LiHe⁴⁺ at a bond length of 6, lowest π state: a moment bootstrap for the energy, and which identities to add

An electron moves around two fixed nuclei on the z axis: A, of charge 3, at z = −3, and B, of charge 2, at z = 3. Its distances are a from A and b from B. E is the lowest level with angular momentum 1 about the z axis. In atomic units, without the constant Coulomb energy between A and B,
  H = −∇²/2 + V, with V = −3/a − 2/b.
A large variational calculation gives E ≈ −1.45503 (computed), and the continuum for this symmetry starts at 0. The task is to prove a lower bound without a basis set.

Use the prolate spheroidal coordinates λ = (a + b)/6 and μ = (a − b)/6, and let p = λ² − μ², so that λ ≥ 1, −1 ≤ μ ≤ 1 and V = μ/(3p) − 5λ/(3p). The lowest state is unique and has no nodes beyond those that its symmetry forces, so it is χ times a function of λ and μ, where χ = x + iy. As ∇²χ = 0, ∇²(χf) = χΔf, where Δf = ∇²f + 2∇χ·∇f/χ. Then
  |∇λ|² = (λ² − 1)/(9p), |∇μ|² = (1 − μ²)/(9p), ∇λ·∇μ = 0, Δλ = 4λ/(9p), Δμ = −4μ/(9p).

Let ψ be the lowest state, ⟨X⟩ the mean of X with weight |ψ|², and g = ∇ ln(ψ/χ). For any function f, ⟨f(H − E)⟩ = 0, which after integrating by parts reads
  ⟨f|g|²/2 + f(V − E) − Δf/4⟩ = 0.
For any vector field Y, integrating by parts gives
  ⟨Y·g + div Y/2⟩ = 0,
where div includes the weight |χ|², so that div(h∇v) = ∇h·∇v + hΔv. Here Y and ∇f must stay bounded near the charges, have no jumps, and grow at most like a power, so that no boundary term is left. The bootstrap keeps a few of these identities, forgets that they come from a wave function, and allows any probability distribution of the configuration and of g that satisfies them. The bound is the lowest energy of any allowed distribution. An identity that this distribution already satisfies can't improve it alone. One that it violates may not either, if other distributions tie with it. To prove a bound, add the identities with multipliers, so that f and Y become sums. Completing the square in g gives
  ⟨f(V − E) − Δf/4 + div Y/2 − |Y|²/(2f)⟩ ≤ 0, provided that f ≥ 0.
So if the function in these brackets is nowhere negative with E₀ in place of E, then (E − E₀)⟨f⟩ ≥ 0, and E ≥ E₀. “Proved” means that this was verified rigorously for all configurations by Bernstein subdivision. Proved bounds are rounded down, and the gaps and their percentages come from the bounds and E as printed. Limits are for ε → 0⁺, and a vanishing probability can still add to a mean that is large there. The distributions are rounded, so they meet even the kept identities only to within about 3% of their terms.

Each round scans a list of 28 simple identities for single additions, taking each f with its matching Y. It also looks for groups, by adding all the identities up to some degree and, if they gain, dropping the least useful in turn. It sets aside additions that gain too little, are numerically doubtful, or would bring more than 6 new identities or 17 in all. Of the rest it keeps the one with the largest estimate of ln(old gap/new gap)/(n + 1), even if another has a better bound. Here n is the number of identities added, and the gap is to the computed E. Any other additions shown are picked afterwards, and only if their bounds are worse and don't nearly tie. The tests on the distributions also come afterwards, and play no part in the choice.

Start with (1) and (2):
  (1) f = 1: ⟨|g|²⟩/2 + ⟨μ/p⟩/3 − 5⟨λ/p⟩/3 − E = 0.
  (2) Y = ∇λ: ⟨∇λ·g⟩ + 2⟨λ/p⟩/9 = 0.
With f = 1 and Y = 9∇λ, E ≥ −4.5 is proved, which leaves a gap of 3.0 to the computed E.
The allowed distribution with the lowest energy is about this one (computed), which no wave function has:
  probability 1 at λ = 1/ε + 1, μ = 0 (far away, in the midplane), with g = −9∇λ
  probability 9ε at λ = 1, μ = ε − 1 (at A), with g = −9∇λ

Round 1. Some of the candidate identities, tested on this distribution with E = −4.5:
  (3) Y = μ∇μ: ⟨μ∇μ·g⟩ + ⟨1/p⟩/18 − 5⟨μ²/p⟩/18 = 0.
    Here the left side is 0 + 0.25 − 1.25 ≈ −1.00.
  (4) f = μ: ⟨μ|g|²⟩/2 + ⟨μ/p⟩/9 − 5⟨λμ/p⟩/3 + ⟨μ²/p⟩/3 − E⟨μ⟩ = 0.
    Here the left side is 0 − 0.50 + 7.50 + 1.50 + 0 ≈ 8.50.
  (5) Y = μ∇λ: ⟨μ∇λ·g⟩ + 2⟨λμ/p⟩/9 = 0.
    Here the left side is 0 − 1.00 ≈ −1.00.
  (6) Y = ∇μ: ⟨∇μ·g⟩ − 2⟨μ/p⟩/9 = 0.
    Here the left side is 0 + 1.00 ≈ 1.00.
  (7) Y = λ∇μ: ⟨λ∇μ·g⟩ − 2⟨λμ/p⟩/9 = 0.
    Here the left side is 0 + 1.00 ≈ 1.00.
  (8) Y = λμ∇μ: ⟨λμ∇μ·g⟩ + ⟨λ/p⟩/18 − 5⟨λμ²/p⟩/18 = 0.
    Here the left side is 0 + 0.25 − 1.25 ≈ −1.00.
Adding identities to those kept so far would give (computed):
  (3): E ≥ −1.57
  (4) and (5): E ≥ −4.27
  (6): E ≥ −3.12
  (7): E ≥ −3.27
  (8): E ≥ −1.63
Keep (3). With f = 1 and Y = 4.9∇λ − 5μ∇μ, E ≥ −1.57 is proved, which leaves a gap of 0.11.
The allowed distribution with the lowest energy is about this one (computed), which no wave function has:
  probability 1 at λ = 1.225, μ = −0.81 (1.2 from A), with g = −4.9∇λ − 4.05∇μ

Round 2. Some of the candidate identities, tested on this distribution with E = −1.57:
  (5) as above.
    Here the left side is 0.261 − 0.261 ≈ 0.000.
  (6) as above.
    Here the left side is −0.183 + 0.213 ≈ 0.030.
  (4) as above.
    Here the left side is −0.94 − 0.11 + 1.96 + 0.26 − 1.27 ≈ −0.10.
  (9) f = λμ: ⟨λμ|g|²⟩/2 + ⟨λμ²/p⟩/3 − 5⟨λ²μ/p⟩/3 − E⟨λμ⟩ = 0.
    Here the left side is −1.15 + 0.32 + 2.40 − 1.56 ≈ 0.01.
  (10) Y = λμ∇λ: ⟨λμ∇λ·g⟩ + 5⟨λ²μ/p⟩/18 − ⟨μ/p⟩/18 = 0.
    Here the left side is 0.320 − 0.400 + 0.053 ≈ −0.027.
Adding identities to those kept so far would give (computed):
  (5): no gain (meaning under about 1% of what is left to gain)
  (4), (5) and (6): E ≥ −1.470
  (6): E ≥ −1.521
  (9) and (10): no gain
Keep (4), (5) and (6). Leaving one of them out would give, for example (computed):
  (5) and (6) alone: E ≥ −1.521
  (4) and (6) alone: E ≥ −1.521
  (4) and (5) alone: E ≥ −1.539
With f = 1 − 0.79μ and Y = (4.68 − 3.7μ)∇λ + (2.9 − 4.63μ)∇μ, E ≥ −1.4706 is proved, which leaves a gap of 0.016.
The allowed distribution with the lowest energy is about this one (computed), which no wave function has:
  probability 0.85 at λ = 1.236, μ = −0.8 (1.3 from A), with g = −4.68∇λ − 4.05∇μ
  probability 0.15 at λ = 1.236, μ = 0.77 (1.4 from B), with g = −4.67∇λ + 1.7∇μ

Round 3. Some of the candidate identities, tested on this distribution with E = −1.4706:
  (11) f = μ²: ⟨μ²|g|²⟩/2 − ⟨1/p⟩/18 + 5⟨μ²/p⟩/18 − 5⟨λμ²/p⟩/3 + ⟨μ³/p⟩/3 − E⟨μ²⟩ = 0.
    Here the left side is 0.66 − 0.06 + 0.20 − 1.46 − 0.14 + 0.93 ≈ 0.13.
  (12) Y = μ²∇λ: ⟨μ²∇λ·g⟩ + 2⟨λμ²/p⟩/9 = 0.
    Here the left side is −0.194 + 0.194 ≈ 0.000.
  (13) f = λ: ⟨λ|g|²⟩/2 − ⟨λ/p⟩/9 − 5⟨λ²/p⟩/3 + ⟨λμ/p⟩/3 − E⟨λ⟩ = 0.
    Here the left side is 1.29 − 0.15 − 2.85 − 0.26 + 1.82 ≈ −0.15.
  (14) Y = λ∇λ: ⟨λ∇λ·g⟩ + 5⟨λ²/p⟩/18 − ⟨1/p⟩/18 = 0.
    Here the left side is −0.379 + 0.474 − 0.062 ≈ 0.033.
  (15) Y = μ²∇μ: ⟨μ²∇μ·g⟩ + ⟨μ/p⟩/9 − ⟨μ³/p⟩/3 = 0.
    Here the left side is −0.092 − 0.071 + 0.139 ≈ −0.024.
Adding identities to those kept so far would give (computed):
  (11) and (12): E ≥ −1.4651
  (13) and (14): E ≥ −1.4693
  (15): E ≥ −1.4648
Keep (15). With f = 1 − 0.64μ and Y = (4.66 − 3μ)∇λ + (3.09 − 4.2μ − 0.4μ²)∇μ, E ≥ −1.465 is proved, which leaves a gap of 0.010.
The allowed distribution with the lowest energy is about this one (computed), which no wave function has:
  probability 0.823 at λ = 1.237, μ = −0.7 (1.6 from A), with g = −4.67∇λ − 4.03∇μ
  probability 0.15 at λ = 1.24, μ = −1 (on the axis, 0.72 from A), with g = −4.67∇λ − 4.2∇μ
  probability 0.027 at λ = 1.237, μ = 0.76 (1.4 from B), with g = −4.63∇λ + 0.65∇μ

Round 4. Some of the candidate identities, tested on this distribution with E = −1.465:
  (16) Y = μ³∇μ: ⟨μ³∇μ·g⟩ + ⟨μ²/p⟩/6 − 7⟨μ⁴/p⟩/18 = 0.
    Here the left side is 0.062 + 0.114 − 0.186 ≈ −0.010.
  (12) as above.
    Here the left side is −0.189 + 0.188 ≈ −0.001.
  (7) as above.
    Here the left side is −0.222 + 0.223 ≈ 0.001.
Adding identities to those kept so far would give (computed):
  (16): E ≥ −1.4629
  (12): no gain
  (7): no gain
Keep (16). With f = 1 − 0.11μ and Y = (4.67 − 0.5μ)∇λ + (3.36 − 2.576μ − 1.7μ² − 0.6μ³)∇μ, E ≥ −1.463 is proved, which leaves a gap of 0.0080.
The allowed distribution with the lowest energy is about this one (computed), which no wave function has:
  probability 0.6 at λ = 1.237, μ = −0.88 (1.1 from A), with g = −4.66∇λ − 4.3∇μ
  probability 0.4 at λ = 1.237, μ = −0.54 (2.1 from A), with g = −4.66∇λ − 4.11∇μ

Round 5. Some of the candidate identities, tested on this distribution with E = −1.463:
  (13) as above.
    Here the left side is 1.38 − 0.15 − 2.85 − 0.36 + 1.81 ≈ −0.17.
  (7) as above.
    Here the left side is −0.235 + 0.240 ≈ 0.005.
  (11) as above.
    Here the left side is 0.66 − 0.06 + 0.20 − 1.46 − 0.20 + 0.85 ≈ −0.01.
  (12) as above.
    Here the left side is −0.195 + 0.195 ≈ 0.000.
  (14) as above.
    Here the left side is −0.379 + 0.475 − 0.062 ≈ 0.034.
Adding identities to those kept so far would give (computed):
  (11) and (12): E ≥ −1.4625
  (12): no gain
  (7): no gain
  (7), (13) and (14): E ≥ −1.4578
Keep (7), (13) and (14). Leaving one of them out would give, for example (computed):
  (7) and (13) alone: no gain
  (13) and (14) alone: E ≥ −1.4625
With f = 1 + 1.426λ − 0.437μ and Y = (4.07 + 7.3λ − 2.7μ)∇λ + (0.63 + 7λ − 7.488μ − 4.6μ² − 1.7μ³)∇μ, E ≥ −1.4579 is proved, which leaves a gap of 0.0029.
The allowed distribution with the lowest energy is about this one (computed), which no wave function has:
  probability 0.569 at λ = 1.209, μ = −0.87 (1.0 from A), with g = −4.91∇λ − 4.27∇μ
  probability 0.4 at λ = 1.227, μ = −0.53 (2.1 from A), with g = −4.85∇λ − 4.07∇μ
  probability 0.028 at λ = 3, μ = −1 (on the axis, 6.0 from A), with g = −5.02∇λ − 4.59∇μ
  probability 0.003 at λ = 1.9, μ = 1 (on the axis, 2.7 from B), with g = −4.66∇λ − 0.043∇μ
  probability 0.012ε at λ = 1/ε + 1, μ = 0 (far away, in the midplane), with g = −5.12∇λ − 4.91∇μ

Round 6. Some of the candidate identities, tested on this distribution with E = −1.4579:
  (12) as above.
    Here the left side is −0.196 + 0.192 ≈ −0.004.
  (8) as above.
    Here the left side is 0.167 + 0.077 − 0.240 ≈ 0.004.
  (17) f = λ²: ⟨λ²|g|²⟩/2 + ⟨1/p⟩/18 − 5⟨λ²/p⟩/18 − 5⟨λ³/p⟩/3 + ⟨λ²μ/p⟩/3 − E⟨λ²⟩ = 0.
    Here the left side tends to +∞.
  (18) Y = λ²∇λ: ⟨λ²∇λ·g⟩ + ⟨λ³/p⟩/3 − ⟨λ/p⟩/9 = 0.
    Here the left side tends to −∞.
Adding identities to those kept so far would give (computed):
  (12): E ≥ −1.45756
  (8): E ≥ −1.45776
  (17) and (18): E ≥ −1.45584
Keep (17) and (18). Leaving one of them out would give, for example (computed):
  (17) alone: E ≥ −1.45595
With f = 1 − 0.023λ − 0.1708μ + 0.011λ² and Y = (4.1854 + 0.41λ − 0.81μ − 0.056λ²)∇λ + (3.274 + 0.04λ − 2.691μ − 1.6μ² − 0.6μ³)∇μ, E ≥ −1.45587 is proved, which leaves a gap of 0.00084.
The allowed distribution with the lowest energy is about this one (computed), which no wave function has:
  probability 0.346 at λ = 1.195, μ = −0.54 (2.0 from A), with g = −4.66∇λ − 4.08∇μ
  probability 0.32 at λ = 1.137, μ = −0.88 (0.77 from A), with g = −4.65∇λ − 4.27∇μ
  probability 0.28 at λ = 1.566, μ = −0.87 (2.1 from A), with g = −4.73∇λ − 4.27∇μ
  probability 0.051 at λ = 1.509, μ = −0.54 (2.9 from A), with g = −4.72∇λ − 4.08∇μ
  probability 0.003 at λ = 2, μ = 0.87 (3.4 from B), with g = −4.8∇λ + 0.7∇μ

Round 7. Some of the candidate identities, tested on this distribution with E = −1.45587:
  (8) as above.
    Here the left side is 0.162 + 0.076 − 0.238 ≈ 0.000.
  (11) as above.
    Here the left side is 0.66 − 0.06 + 0.19 − 1.43 − 0.19 + 0.84 ≈ 0.01.
  (12) as above.
    Here the left side is −0.194 + 0.191 ≈ −0.003.
  (19) Y = λμ²∇λ: ⟨λμ²∇λ·g⟩ + 5⟨λ²μ²/p⟩/18 − ⟨μ²/p⟩/18 = 0.
    Here the left side is −0.265 + 0.298 − 0.039 ≈ −0.006.
Adding identities to those kept so far would give (computed):
  (8): no gain
  (11) and (12): E ≥ −1.45555
  (19): E ≥ −1.45583
Keep (11) and (12). Leaving one of them out would give, for example (computed):
  (11) alone: no gain
  (12) alone: E ≥ −1.45583
With f = 1 − 0.008λ − 0.3165μ + 0.012λ² − 0.203μ² and Y = (4.2165 + 0.48λ − 1.5μ − 0.05λ² − μ²)∇λ + (3.324 + 0.03λ − 3.3356μ − 2.12μ² − 0.4μ³)∇μ, E ≥ −1.45557 is proved, which leaves a gap of 0.00054.
One more round was tried, but did not end in a better proved bound.

With 15 identities, the gap is 0.018% of the first one, and 0.037% of the binding energy.